Rydberg blockade on a 20-site patch of the maple-leaf lattice, at detuning Δ = 0

20 atoms sit on a triangular grid of spacing 1 (dots are empty):
   1   2   3   4
 5   6   .   7   8
   9  10  11  12
 .  13  14  15   .
   .   .  16  17
 .   .  18  19  20
A radius of 1.9 blockades 64 pairs. No such pair may be doubly excited. In units of half the Rabi frequency, H = −Σ σˣᵢ − Δk on the allowed configurations, where k counts excited atoms and Δ = 0. Bound the lowest energy E₀.

Bounds, including those on Hψ/ψ, ⟨k⟩ and the cliques' levels, are rounded outwards (lower ones down, upper ones up). Widths come from the printed bounds.

Keeping the blockade only inside the cliques {1,2,5,6}, {3,4,7,8}, {9,10,13}, {11,12,14,15}, {16,17,19,20}, {18} enlarges the space, which can only lower the energy. Each clique is then a superatom whose drive grows as √size, with lowest level −√4 = −2, −√3 > −1.733 and −√1 = −1, so E₀ ≥ −4×2 − 1.733 − 1 = −10.733.

Off-diagonal elements are ≤ 0, so E₀ ≥ min Hψ/ψ for any ψ > 0 (Barta). The N(k) configurations with k excitations leave at most F(k) atoms free to be excited. Take ψ = 0.54ᵏ. Then Hψ/ψ (last column) is lowest for an excited set that leaves the most free:
k | N | such a set | its free atoms | F | −k/0.54 − 0.54F ≥
0 | 1 | {} | {1…20} | 20 | −10.8
1 | 20 | {20} | {1…15,18} | 16 | −10.5
2 | 126 | {18,20} | {1…13,15} | 14 | −11.27
3 | 300 | {1,18,20} | {3,4,7,8,10,11,12,13,15} | 9 | −10.42
4 | 252 | {1,13,18,20} | {3,4,7,8,12,15} | 6 | −10.65
5 | 84 | {1,13,15,18,20} | {3,4,8} | 3 | −10.88
6 | 14 | {1,3,10,12,18,20} | {} | 0 | −11.12
So this ψ gives E₀ ≥ −11.27. From above, ψ = 0.45ᵏ weights the rows by N×0.2025ᵏ ≈ 1, 4.05, 5.17, 2.49, 0.424, 0.0286, 0.000965. The unrounded weights give ⟨k⟩ ≥ 1.800, so E₀ ≤ −(2/0.45)⟨k⟩ ≤ −8.00.

Now let ψ be any function of k. Barta gives E₀ ≥ −10.74 if every ratio r(k) = ψ(k+1)/ψ(k) has F(k)r(k) ≤ 10.74 − k/r(k−1). Rounding each down:
  r(0) = 10.74/20 → 0.537
  r(1) = (10.74 − 1/0.537)/16 → 0.5548
  r(2) = (10.74 − 2/0.5548)/14 → 0.5096
  r(3) = (10.74 − 3/0.5096)/9 → 0.5392
  r(4) = (10.74 − 4/0.5392)/6 → 0.5536
  r(5) = (10.74 − 5/0.5536)/3 → 0.5694
and finally 10.74 − 6/0.5694 ≈ 0.20 ≥ 0. This is a tridiagonal eigenproblem with squared off-diagonals (k+1)F(k) = 20, 32, 42, 36, 30, 18. Rayleigh's upper bound replaces F(k) by its mean (k+1)N(k+1)/N(k), giving 20, 2²×126/20 ≈ 25.2, 3²×300/126 ≈ 21.4, 4²×252/300 ≈ 13.4, 5²×84/252 ≈ 8.33, 6²×14/84 ≈ 6.00.

Barta's and Rayleigh's bounds, each optimized separately, with parameters counted after symmetry and widths relative to the 8.3677 that driving provably gains:
  ψ(k), from the two tridiagonal eigenvalues (6 parameters): [−10.7372, −8.0457], 32%
  a factor per excited atom (20 parameters): [−10.1952, −8.3178], 22%
  × a function of k (25 parameters): [−9.4436, −8.3331], 13%
  × a factor per free atom (44 parameters, 0.2 s): [−8.5625, −8.3648], 2.4%
  × pair factors at distance 2 in the blockade graph (118 parameters, 2 s): [−8.4271, −8.3671], 0.72%
  eigenvector (all 797 configurations): [−8.3678, −8.3677]

Eigenvectors also give E₀ ≥ −7.8369 at Δ = −0.25 and −8.9735 at 0.25. By concavity in Δ, the ground state's ⟨k⟩ lies between 4(8.3677 − 7.8369) = 2.1232 and 4(8.9735 − 8.3677) = 2.4232.